How small can Au⁵⁴⁺ be?

Au⁵⁴⁺ (manganese-like gold) has 25 electrons and a fixed nucleus, with H = Σᵢ(−½∇ᵢ² − 79/rᵢ) + W (continuum, nonrelativistic, atomic units), where W sums 1/rᵢⱼ over 300 pairs. What do bounds on energies prove about ⟨Σrᵢ⟩, ⟨Σrᵢ²⟩ and ⟨Σ1/rᵢ²⟩ in an exact ground state, of energy E?

Bounds are rounded outwards (lower ones down, upper ones up), as are the two percentages that pin ⟨Σ1/rᵢ²⟩. The gap and percentages come from the printed numbers.

The Hartree–Fock determinant [Ar] 3d⁷ ⁴F gives E ≤ −15375. So for an observable A and any number t, a lower bound L on H + tA gives, in the ground state, t⟨A⟩ ≥ L − E ≥ L + 15375. Smearing the 25 electrons to Gaussians of width s lowers their repulsion, and their difference from a screening charge (charges q shaped like exp(−r²/a²)) has a positive Coulomb energy. Dropping that square gives Onsager's inequality W ≥ Σᵢu(rᵢ) − D, with u(r) = maxₛ[Σq erf(r/√(a² + s²))/r − 1/(√(2π)s)] and D = ΣΣqq′/√(π(a² + a′²)). That leaves independent electrons, whose lowest levels we add up. At t = 0, (q, a) = (1.8, 0.019), (7.1, 0.058), (16, 0.16) gives D ≤ 2244.24 (the unrounded sum of self-energies near 68.0, 347, 638 and cross terms near 236, 202, 753). At a few radii, with one term for each Gaussian and the smeared electron's self-energy last, adding the terms as rounded:

r | best s | u(r) | screened charge 79 − ru
0.01 | 0.013 | 83 + 134 + 112 − 31 = 298 | 76.0
0.02 | 0.015 | 68 + 129 + 112 − 27 = 282 | 73.4
0.05 | 0.025 | 35.1 + 104.7 + 108.0 − 16.0 = 231.8 | 67.4
0.1 | 0.041 | 18.0 + 67.7 + 97.3 − 9.7 = 173.3 | 61.7
0.2 | 0.073 | 9.0 + 35.4 + 71.4 − 5.5 = 110.3 | 56.9
0.5 | 0.22 | 3.60 + 14.17 + 31.70 − 1.81 = 47.66 | 55.2

Lower bounds on the filled levels of −½∇² − 79/r + u are 1s² −2837.55, 2s² −579.26, 2p⁶ −564.27, 3s² −218.90, 3p⁶ −212.14, 3d⁷ −199.85, so E ≥ −13328.83 − 2244.24 ≥ −15574. That gap, 199 or 1.3% of the upper bound's size, gets divided by t, so t can't be small, while a large t distorts the atom.

The virial theorem puts the kinetic energy at T ≤ 15574. Hardy's inequality gives ⟨Σ1/rᵢ²⟩ ≤ 8T ≤ 124592. Filling oscillator shells, 2 × 1.5 + 6 × 2.5 + 12 × 3.5 + 5 × 4.5 = 82.5, gives ⟨Σrᵢ²⟩ ≥ 82.5²/2T ≥ 0.218. Filling hydrogenic ones gives ⟨Σ1/rᵢ⟩ ≤ 2√((2/2 + 8/8 + 15/18)T) ≤ 421, so ⟨Σrᵢ⟩ ≥ 25²/421 ≥ 1.48. Adding tA to the one-electron potential, and refitting the screening, gives, around the best t:

A | t | L | ⟨A⟩
Σ1/rᵢ² | −0.015 | −16092 | ≤ 47800
Σ1/rᵢ² | −0.03 | −16691 | ≤ 43867
Σ1/rᵢ² | −0.07 | −18966 | ≤ 51300
Σ1/rᵢ² | 0.02 | −14979 | ≥ 19800
Σ1/rᵢ² | 0.05 | −14235 | ≥ 22800
Σ1/rᵢ² | 0.1 | −13263 | ≥ 21120
Σrᵢ | 300 | −14651 | ≥ 2.41
Σrᵢ | 700 | −13509 | ≥ 2.66
Σrᵢ | 1500 | −11448 | ≥ 2.61
Σrᵢ² | 1500 | −14835 | ≥ 0.360
Σrᵢ² | 3000 | −14251 | ≥ 0.374
Σrᵢ² | 7000 | −12954 | ≥ 0.345

With the term 3000r², (q, a) = (1.9, 0.019), (5.8, 0.057), (17.1, 0.12) gives D ≤ 2634.48 and, per electron, the lower bounds 1s² −2807.95, 2s² −537.00, 2p⁶ −526.07, 3d¹⁰ −120.85, 3p⁵ −112.20, so H + tA ≥ −11615.82 − 2634.48 ≥ −14251. Hence ⟨Σrᵢ²⟩ ≥ (−14251 + 15375)/3000 ≥ 0.374. Compared with t = 0, this filling has 3 more in 3d, with 2 fewer in 3s and 1 fewer in 3p.

With the term 700r, (q, a) = (1.8, 0.019), (6.8, 0.057), (16.3, 0.13) gives D ≤ 2569.97 and, per electron, the lower bounds 1s² −2800.18, 2s² −506.99, 2p⁶ −499.09, 3d¹⁰ −89.39, 3p⁵ −87.11, so H + tA ≥ −10938.33 − 2569.97 ≥ −13509. Hence ⟨Σrᵢ⟩ ≥ (−13509 + 15375)/700 ≥ 2.66.

The term −0.03/r² lowers the effective l of s states to √(¼ − 0.06) − ½ = −0.064. Then (q, a) = (2, 0.018), (6.4, 0.056), (16.3, 0.15) gives D ≤ 2311.31 and, per electron, the lower bounds 1s² −3265.86, 2s² −623.28, 2p⁶ −574.83, 3s² −229.61, 3p⁶ −214.69, 3d⁷ −200.70, so H + tA ≥ −14379.52 − 2311.31 ≥ −16691. Hence ⟨Σ1/rᵢ²⟩ ≤ (−16691 + 15375)/(−0.03) ≤ 43867.

For comparison, per electron in the determinant's (not canonical) orbitals:

subshell | ⟨1/r²⟩ | ⟨r⟩ | ⟨r²⟩
1s | 12339 | 0.0192 | 0.000490
2s | 1393 | 0.0803 | 0.00754
2p | 464 | 0.0678 | 0.00556
3s | 342 | 0.195 | 0.0434
3p | 114 | 0.186 | 0.0397
3d | 65.8 | 0.161 | 0.0299
sum over all 25 | 32077 | 3.24 | 0.584

So ⟨Σ1/rᵢ²⟩, of which 1s supplies 77%, is pinned between 71% and 137% of the determinant's value. The bound on ⟨Σrᵢ⟩ reaches 82% (from T alone, 46%), and that on ⟨Σrᵢ²⟩, of which 3p supplies 41%, reaches 64% (from T alone, 37%). Neither gets an upper bound, since for t < 0 the energy is unbounded below.